A four-state model of the π population of S8 in tropothione, bounded by hand

Tropothione, C₇H₆S, is the planar ring C(S)–CH–CH–CH–CH–CH–CH, numbered 1 to 7 in that order, with S8 on C1. The ring atoms lie on a circle in the yz plane, with z pointing from its centre to C1 and numbers increasing from +z towards +y, and outside bonds are radial. Its bonds, and their symmetric copies, are C1–C2 = 1.45, C2–C3 = 1.37, C3–C4 = 1.43, C4–C5 = 1.37, C1–S8 = 1.68 and C–H = 1.09 Å. Take the Coulomb Hamiltonian Ĥ of 8 π electrons (56 more are frozen) in 8 orbitals: π₁² π₂² π₃² π₄² of Hartree–Fock (RHF) in cc-pVDZ, and the 4 virtual π combinations closest to the STO-3G space. A is the π population of S8, the number of electrons in its atomic orbital. Atomic orbitals are the valence STO-3G functions, projected on the active orbitals and Löwdin-orthogonalized.

Keep only the RHF determinant Φ and the normalized parts π₄² → π₅² of ĤΦ, π₄ → π₅ of AΦ and π₃² → π₆² of ĤΦ. In that order, rounding defines a finite model. With rows separated by semicolons, the energy above Φ's, in 0.01 Eh, is
H = [0, 6, 0, 6; 6, 48, −4, 0; 0, −4, 27, 0; 6, 0, 0, 67],
and A = 1.4597 + 0.01B, with
B = [0, 0, 48, 0; 0, −51, 48, 0; 48, 48, −26, 0; 0, 0, 0, 0].
Enclose ⟨B⟩ in the lowest eigenvector ψ of H, whose eigenvalue is E₀. Bounds are rounded outwards.

The bounds on s² and 2sΔ, and the second proof's energy U, are rounded up before they are used. Widths and the percentage come from the printed numbers.

Without its first row and column, H has Gershgorin discs that start at 48 − 4 = 44, 27 − 4 = 23 and 67. By interlacing, its second eigenvalue is at least β = 23. The discs of B give −122 ≤ B ≤ 70. A trial vector with mean energy U and variance σ² is within an angle of ψ whose sine s obeys s² ≤ σ²/(σ² + (β − U)²). If B has mean b and variance Δ² in it, splitting ψ along and across it gives b − 2sΔ − s²(b + 122) ≤ ⟨B⟩ ≤ b + 2sΔ + s²(70 − b).

Φ itself has U = b = 0, σ² = 6² + 6² = 72 and Δ² = 48² = 2304. So s² ≤ 72/(72 + 23²) ≈ 0.120, 2sΔ ≤ 33.3, and ⟨B⟩ lies in [−48, 42].

First-order perturbation theory gives (1, −6/48, 0/27, −6/67), and 20 times that rounds to v = (20, −2, 0, −2). Then v·v = 408, Hv = (−24, 24, 8, −14) and Bv = (0, 102, 864, 0), so U = −500/408 ≈ −1.22549, σ² = 1412/408 − U² ≈ 1.9590, b = −204/408 ≈ −0.500 and Δ² = 756900/408 − b² ≈ 1855. So s² ≤ 1.9590/(1.9590 + 24.225²) ≈ 0.00333, 2sΔ ≤ 4.98, and ⟨B⟩ lies in [−6, 5].

Correcting each entry but the first by its residual over H_ii − U gives (20, −2 − 21.5/49.2, −8/28.2, −2 + 16.5/68.2), and 5 times that rounds to v = (100, −12, −1, −9). Then v·v = 10226, Hv = (−126, 28, 21, −3) and Bv = (−48, 564, 4250, 0), so U = −12930/10226 ≈ −1.2644240, σ² = 17110/10226 − U² ≈ 0.074418, b = −15818/10226 ≈ −1.547 and Δ² = 18382900/10226 − b² ≈ 1795. So s² ≤ 0.074418/(0.074418 + 24.264²) ≈ 0.000127, 2sΔ ≤ 0.955, and ⟨B⟩ lies in [−2.6, −0.5].

A second proof needs no gap. If H + λB − L is positive, its mean in ψ gives λ⟨B⟩ ≥ L − E₀ ≥ L − U, with U = −1.2644 from the last v. Each L is just under the lowest eigenvalue of H + λB, found numerically, at the best of 12 round λ of each sign. For λ = 0.005 and L = −1.2793 that matrix is [1.2793, 6, 0.24, 6; 6, 49.0243, −3.76, 0; 0.24, −3.76, 28.1493, 0; 6, 0, 0, 68.2793]. Eliminating from the last row up, exactly but shown rounded, leaves [0.75205, 6, 0.24; 6, 49.0243, −3.76; 0.24, −3.76, 28.1493], then [0.75001, 6.03206; 6.03206, 48.52206], and finally 0.75001 − 6.03206²/48.52206 ≈ 0.0001. All pivots are positive, so ⟨B⟩ ≥ (−1.2793 + 1.2644)/0.005 = −2.98.

For λ = −0.005 and L = −1.2573 that matrix is [1.2573, 6, −0.24, 6; 6, 49.5123, −4.24, 0; −0.24, −4.24, 28.3873, 0; 6, 0, 0, 68.2573]. Eliminating from the last row up, exactly but shown rounded, leaves [0.72988, 6, −0.24; 6, 49.5123, −4.24; −0.24, −4.24, 28.3873], then [0.72785, 5.96415; 5.96415, 48.879], and finally 0.72785 − 5.96415²/48.879 ≈ 0.0001. All pivots are positive, so ⟨B⟩ ≤ (−1.2573 + 1.2644)/(−0.005) = −1.42.

The second proof's interval is 1.3 times narrower than the first proof's best. Together they put ⟨B⟩ in [−2.6, −1.42], and this model's ⟨A⟩ in [1.4337, 1.4455]. Diagonalization (uncertified) gives E₀ = −1.2666, a second eigenvalue of 26.3 against β = 23, and ⟨B⟩ = −2.198, of whose size the width is 54%. With all ¹A₁ states of these orbitals, ⟨A⟩ would be 1.350; the bounds cover neither the truncation nor the rounding.